Bound states of a network with two attractive vertices and one lead

The wires are AB, CD of length 1; AC, AD, BC, BF, DE, EF of length 2. A half-infinite lead starts at F. A continuous ψ has the energy ∫ψ′² + Σαψ(vertex)², with α = −1 at B and E; α = 0 at A, C and F; α = 2 at D. Count the levels λ = −κ² below the continuum, and bound them.

Bounds on λ and κ are rounded outwards (lower ones down, upper ones up), and for the supersolution κ coth κℓ is rounded down and κ/sinh κℓ up. Percentages and factors come from the printed bounds, and are rounded up.

For given vertex values, named after the vertices, the least energy is approached with ψ linear on the wires and nearly constant on the leads:

2A² + B² + 2C² + 4D² + F² − 2AB − AC − AD − BC − BF − 2CD − DE − EF
= (F − B/2 − E/2)² − (1/4)(E + B + 2D)² + 2(A − B/2 − C/4 − D/4)² + (1/2)(B − 3C/2 + D/2)² + (3/4)(C − D)² + 4D².

With one negative square, there is exactly one negative level.

Cutting every wire at its midpoint lowers all levels, and forcing ψ = 0 at a vertex's neighbours raises the lowest. Either way, each attractive vertex is left at the centre of a star, whose κ solves one equation.

vertex | cut star | pinned star
B | κ[tanh(κ/2) + 2 tanh(κ)] = 1, κ ≤ 0.67 | unbound: Σ1/ℓ = 2 ≥ 1
E | κ[2 tanh(κ)] = 1, κ ≤ 0.772 | unbound: Σ1/ℓ = 1 ≥ 1

So λ₁ ≥ −0.596. No pinned star binds, though the network does.

For given vertex values, the least energy plus κ²∫ψ² is a quadratic form. Its matrix Q has the diagonal α + κ×(leads) + Σκ coth κℓ and the off-diagonals −κ/sinh κℓ. At κ = 0.44, (κ coth κℓ, κ/sinh κℓ) is (1.063, 0.969) for ℓ = 1; (0.622, 0.441) for ℓ = 2. Rounded down and applied to (12, 19, 10, 9, 51, 19), Q gives

A: 2.307×12 − 0.969×19 − 0.441×(10 + 9) = 0.894
B: 1.307×19 − 0.969×12 − 0.441×(10 + 19) = 0.416
C: 2.307×10 − 0.441×(12 + 19) − 0.969×9 = 0.678
D: 4.307×9 − 0.441×(12 + 51) − 0.969×10 = 1.29
E: 0.244×51 − 0.441×(9 + 19) = 0.096
F: 1.684×19 − 0.441×(19 + 51) = 1.126

Such a positive vector with no negative row (a supersolution) makes Q positive semidefinite, so λ₁ ≥ −0.1936. In general Q has one negative pivot for each level below −κ². Take the pivots from A to F.

At κ = 0.428 they are 2.29, 0.883, 1.76, 3.36, 0.174, 0.0061, and at 0.427 the negative one is F's −0.0094, so −0.18319 ≤ λ₁ ≤ −0.18232.

Against that upper bound, κ² of the deepest cut star overstates the binding energy by at most a factor of 3.3, and the supersolution, with κ set just above the numerical ground state's, overstates it by at most 6.2%.

With R the inverse of the zero-energy form's matrix, changing one α by −1/Rᵥᵥ makes that form singular, and a level passes through zero.

vertex | α | Rᵥᵥ | the count becomes
A | 0 | 31/12 | 2 for α < −12/31 ≈ −0.387
B | −1 | 21/4 | 2 for α < −25/21 ≈ −1.19
C | 0 | 19/12 | 2 for α < −12/19 ≈ −0.632
D | 2 | 1/4 | 2 for α < −2
E | −1 | 13/4 | 2 for α < −17/13 ≈ −1.31
F | 0 | 1/4 | 2 for α < −4